Two qubits with antisymmetric exchange, and one mode with tilted coupling

With Pauli matrices X, Y, Z and an untruncated oscillator a, in units of a's quantum,
H = 1.5(Z₁ + Z₂) + 0.5(X₁Z₂ − Z₁X₂) + a†a + (0.5(X₁ − X₂) + 0.25(Z₁ − Z₂))(a + a†).
Bound the ground energy E from below, by sums of squares and by constraints on the ground state's moments.

Bounds are rounded outwards (lower ones down, upper ones up). Gaps and percentages come from the printed numbers, unless stated otherwise.

H is real. A Ritz state with up to 10 quanta gives E ≤ −3.40702133, which is S ≈ 0.245 below the uncoupled level at −3.162. Dropping the square A†A with A = 0.5(X₁ − X₂) + 0.25(Z₁ − Z₂) + a leaves −0.625 + 1.5(Z₁ + Z₂) + 0.5X₁X₂ + 0.75X₁Z₂ − 0.25Z₁X₂ + 0.125Z₁Z₂, so E ≥ −3.7542, a gap of 1.4 S.

Any other squares A†A may be dropped too, if what remains acts on the qubits alone. Letting A combine a, a† and qubit operators of the same symmetry gives −3.4099, closing 99% of that gap. Further terms in A, the best pair first, with the runners-up in brackets:
X₂a and X₂a†: −3.40730, 99.9% closed (in their place, the pair with X₁a would reach about −3.40785 and that with X₁Z₂a −3.40831).

Pruned and rounded, such a certificate is H = R + Σ Qᵢⱼvᵢ†vⱼ, with Q positive semidefinite and given by its lower triangle:
v = (X₁, iY₁, Z₁, X₂, iY₂, Z₂, a, a†),
Q = [0.606; −0.559, 0.541; 0.241, −0.24, 0.162; −0.279, 0.272, −0.261, 0.516; 0.155, −0.18, 0.186, −0.354, 0.277; 0.001, −0.038, −0.021, 0.114, −0.036, 0.109; 0.323, −0.188, 0.148, −0.37, 0.108, −0.278, 0.917; 0.177, −0.188, 0.102, −0.13, 0.108, 0.028, 0, 0.083].
Expanding reproduces H's terms with oscillators, here up to adjoints:
X₁a: 0.323 + 0.177 = 0.5
Z₁a: 0.148 + 0.102 = 0.25
X₂a: −0.37 − 0.13 = −0.5
Z₂a: −0.278 + 0.028 = −0.25
a†a: 0.917 + 0.083 = 1
iY₁a: 0.188 − 0.188 = 0
iY₂a: −0.108 + 0.108 = 0
What remains is R = −2.294 + 0.48X₁ + 0.382Z₁ + 0.072X₂ + 0.792Z₂ + 0.558X₁X₂ + 0.498X₁Z₂ + 0.36Y₁Y₂ + 0.022Z₁X₂ + 0.042Z₁Z₂, whose lowest eigenvalue gives E ≥ −3.445. This short version closes 89% of the first gap.

Allowing every A that is linear in the oscillator is the same as minimizing ⟨H⟩ over moments of degree 2 with all ⟨A†A⟩ ≥ 0, and gives −3.407032. An eigenstate also has ⟨[H, O]⟩ = 0, which that optimum violates. Of the most violated cases, these four gain most, with shares from unrounded bounds:
[H, Z₂a] = 0.25 + 0.5iY₂ − 0.5X₁Z₂ − 0.25Z₁Z₂ − Z₂a + iZ₁Y₂a + i(Y₂a² + Y₂a†a) has the mean −7.0e-4. Imposed alone, it closes 2.7% of what is left.
[H, Z₁Z₂a] = 0.25(Z₁ − Z₂) − 0.5i(Y₁Z₂ − Z₁Y₂) − i(Y₁a − Y₂a) − Z₁Z₂a − i(Y₁Z₂a² + Y₁Z₂a†a − Z₁Y₂a² − Z₁Y₂a†a) has the mean −7.3e-4. Imposed alone, it closes 1.8% of what is left.
[H, iY₂a] = −0.25X₂ + 0.5Z₂ − 0.5iX₁Y₂ − 0.25iZ₁Y₂ + 3X₂a − iY₂a + X₁X₂a + Z₁Z₂a − 0.5(X₂a² + X₂a†a) + Z₂a² + Z₂a†a has the mean −7.7e-4. Imposed alone, it closes under 1% of what is left.
[H, iZ₁Y₂a] = −0.25iY₂ + 0.5(Y₁Y₂ + Z₁Z₂) − 0.25Z₁X₂ + Z₂a + 3Z₁X₂a − iZ₁Y₂a + Y₁Y₂a² + Y₁Y₂a†a + Z₁Z₂a² + Z₁Z₂a†a − 0.5(Z₁X₂a² + Z₁X₂a†a) has the mean −7.3e-4. Imposed alone, it closes under 1% of what is left.
A ground state has ⟨O†[H, O]⟩ ≥ 0 as well, since O cannot lower its energy. One case limits the fourth moment:
O = a²: ⟨X₁a†²a − X₂a†²a + 0.5(Z₁a†²a − Z₂a†²a) + 2a†²a²⟩ ≤ 0.

In the table O runs over the products whose commutator fits the degree, and ⟨Oᵢ†[H, Oⱼ]⟩ is a positive matrix.
constraints | moments | lower bound | gap/S | time
degree 2: squares | 51 | −3.407032 | 4.4e-5 | 10 ms
and [H, O] | 51 | −3.4070230 | 6.8e-6 | 10 ms
and O†[H, O] | 51 | −3.4070226 | 5.2e-6 | 30 ms
degree 4: squares alone | 125 | −3.407032 | 4.4e-5 | 30 ms
and O†[H, O] for O = a² | 125 | −3.4070255 | 1.7e-5 | 40 ms
and [H, O] | 125 | −3.40702189 | 2.3e-6 | 60 ms
and O†[H, O] | 125 | −3.40702146* | 5.3e-7 | 0.2 s
*Proved, but the solver was too inaccurate to tell whether these constraints give more.
Squares of degree 4 alone gain nothing, as their quartic terms cannot cancel. The solver's residuals are bounded with the ground state's ‖aᵏψ‖ ≤ 1.5ᵏ, which follows from taking those powers for O. Maximizing ⟨H⟩ under the last row's constraints gives E ≤ −3.4070212 with no trial state.

With ⟨H⟩ held below the Ritz bound, the sixth row encloses these moments of the equal mixture of ground states:
moment | first row's optimum (uncertified) | proved
⟨Z₁⟩ | −0.808 | [−0.8082, −0.8081]
⟨Z₂⟩ | −0.907 | [−0.9073, −0.9072]
⟨X₁Z₂⟩ | −0.508 | [−0.5077, −0.5076]
⟨Z₁X₂⟩ | 0.356 | [0.3560, 0.3561]
⟨X₁a⟩ | −0.366 | [−0.3657, −0.3656]
⟨Z₁a⟩ | 0.312 | [0.3124, 0.3125]
⟨X₂a⟩ | 0.248 | [0.2482, 0.2483]
⟨Z₂a⟩ | 0.409 | [0.4089, 0.4090]
⟨a²⟩ | 0.331 | [0.3310, 0.3312]